Casimir bounds for Cr₅ as an edge-capped cubane

All 5 sites are Cr³⁺ (s = 3/2). H = Σ J Sᵢ·Sⱼ over 8 bonds (model values, cm⁻¹):
J = 12 on 1–3, 1–4, 2–3, 2–4
J = 10 on 1–5, 2–5
J = 4 on 1–2, 3–4
Bound E₀, the lowest of its 1024 energies, by splitting H into solvable pieces.

Bounds are rounded outwards (lower ones down, upper ones up). Gaps, the slack and its shares come from the printed numbers.

If H is a sum of pieces, E₀ is at least the sum of their lowest eigenvalues. S(A) sums the spins on the sites A, so S(A)² = Σ s(s+1) + 2Σ Sᵢ·Sⱼ. Two such spins of sizes a and b, coupled to c (written a ⊗ b → c), have S(A)·S(B) = [c(c+1) − a(a+1) − b(b+1)]/2. Images are under the 4 symmetries generated by (3 4) and (1 2).

Minimizing each bond, E₀ ≥ −2×4×(3/2)×(3/2 + 1) − 4×12×(3/2)×(3/2 + 1) − 2×10×(3/2)×(3/2 + 1) = −285. That would need S₁·S(2,3,4,5) = −4×3.75 = −15, below its minimum −10.5.

A star is a site with some of its neighbours. A linear program shares the couplings among stars:
  2 S₁·S(2,3,4,5) ≥ −2×(3/2)×(6 + 1) = −21; likewise S₂·S(1,3,4,5)
  8 S₁·S(3,4,5) ≥ −8×(3/2)×(9/2 + 1) = −66; likewise S₂·S(3,4,5)
  2 S₃·S(1,2,4) ≥ −2×(3/2)×(9/2 + 1) = −16.5; likewise S₄·S(1,2,3)
Pairs in several pieces get their full J: 2×2 = 4 on 1–2, 3–4; 8 + 2×2 = 12 on 1–3; 8 + 2 = 10 on 1–5 (and pairs equivalent by symmetry). So E₀ ≥ −2×21 − 2×66 − 2×16.5 = −207. No weights do better: ⟨Sᵢ·Sⱼ⟩ = −2.25 on 1–2; −2.625 on 1–3, 1–4, 2–3, 2–4; −3 on 1–5, 2–5, 3–4 obeys all such inequalities at this energy. But it makes S(1,2,3,4)² = 15 + 2×(−2.25 − 4×2.625 − 3) = −16.5, below its minimum 0.

Adding triangles and tetrahedra:
  8 S₁·S(3,4,5) ≥ −8×(3/2)×(9/2 + 1) = −66; likewise S₂·S(3,4,5)
  2 S(1,2,3,4)² ≥ 0
  2 S₅·S(1,2) ≥ −2×(3/2)×(3 + 1) = −12
Pairs in several pieces get their full J: 8 + 4 = 12 on 1–3; 8 + 2 = 10 on 1–5 (and pairs equivalent by symmetry). Subtract the squares' s(s+1) terms, 8×3.75 = 30. So E₀ ≥ −2×66 − 12 − 30 = −174. Bicliques such as S(1,2)·S(3,4,5) gain nothing.

S(A)², S(B)² and S(A)·S(B) commute, so mixed pieces are solvable too, bonded or not:
  10 S(1,2)·S(3,4,5) + S(1,2)² + S(3,4,5)² is least at 3 ⊗ 9/2 → 3/2: 10×(−16.5) + 12 + 24.75 = −128.25
  S(1,2,3,4)² ≥ 0
  −2 S₃·S₅ ≥ −2×(3/2)×(3/2) = −4.5; likewise S₄·S₅
Pairs in several pieces get their full J: 2×2 = 4 on 1–2, 3–4; 10 + 2 = 12 on 1–3; 2 − 2 = 0 on 3–5 (and pairs equivalent by symmetry). Subtract the squares' s(s+1) terms, 9×3.75 = 33.75. So E₀ ≥ −128.25 − 2×4.5 − 33.75 = −171.

Any state's mean energy bounds E₀ from above. A collinear state with 3, 4, 5 down frustrates 1–2, 3–4 and gives −4×27 − 2×22.5 + 2×9 = −135. In a coupled state Sᵢ acts as gᵢS(A) (projection theorem), with g = 1 at first. Joining A to B adds the energy K times the product S(A)·S(B), where K = Σ J gᵢgⱼ over the bonds between them:
  Align S(1,2) to 3: g = 1/2, inner bonds 4×2.25 = 9.
  Align S(3,4,5) to 9/2: g = 1/3, inner bonds 4×2.25 = 9.
  S(1,2) with S(3,4,5), 3 ⊗ 9/2 → 3/2: product (3.75 − 12 − 24.75)/2 = −16.5, K = 4×12×(1/3)×(1/2) + 2×10×(1/3)×(1/2) = 34/3, energy −187.
So E₀ ≤ 2×9 − 187 = −169, with S = 3/2.

method | certified E₀ | relative gap to −169.1027
8 bonds | ≥ −285.00 | 69%
+ 31 stars | ≥ −207.00 | 22%
+ 6 triangles and tetrahedra | ≥ −174.00 | 2.9%
+ 6 bicliques | ≥ −174.00 | 2.9%
4 pieces as above | ≥ −171.00 | 1.1%
SDP, ⟨O†O⟩ ≥ 0 for O linear in the spins (5 moments, <0.1 s) | ≥ −225.01 | 33%
SDP, O quadratic (27 moments, <0.1 s) | ≥ −169.1123 | 0.0057%
collinear | ≤ −135.00 | 20%
coupled | ≤ −169.00 | 0.061%
diagonalization (blocks ≤ 36, <0.1 s) | −169.1028 to −169.1027 | 0

Uncertified ⟨Sᵢ·Sⱼ⟩, averaged over images, in the ground state (coupled state in brackets): 2.25 (2.25) on 1–2, −2.77 (−2.75) on 1–3, −2.70 (−2.75) on 1–5, 2.25 (2.25) on 3–4. The last split's slack, −169.1027 + 171 = 1.8973, divides among its pieces by how far their means in that state (from unrounded correlations) exceed their minima:
piece | mean | minimum | share with images
S(1,2,3,4)² | 1.8 | 0 | 95%
10 S(1,2)·S(3,4,5) + S(1,2)² + S(3,4,5)² | −128.174 | −128.25 | 4%
−2 S₃·S₅ | −4.4905 | −4.5 | 1%

Diagonalization finds S = 3/2 for the ground state. It puts other total spins, led by 1/2, above −144.49, so at least 24.6127 cm⁻¹ higher.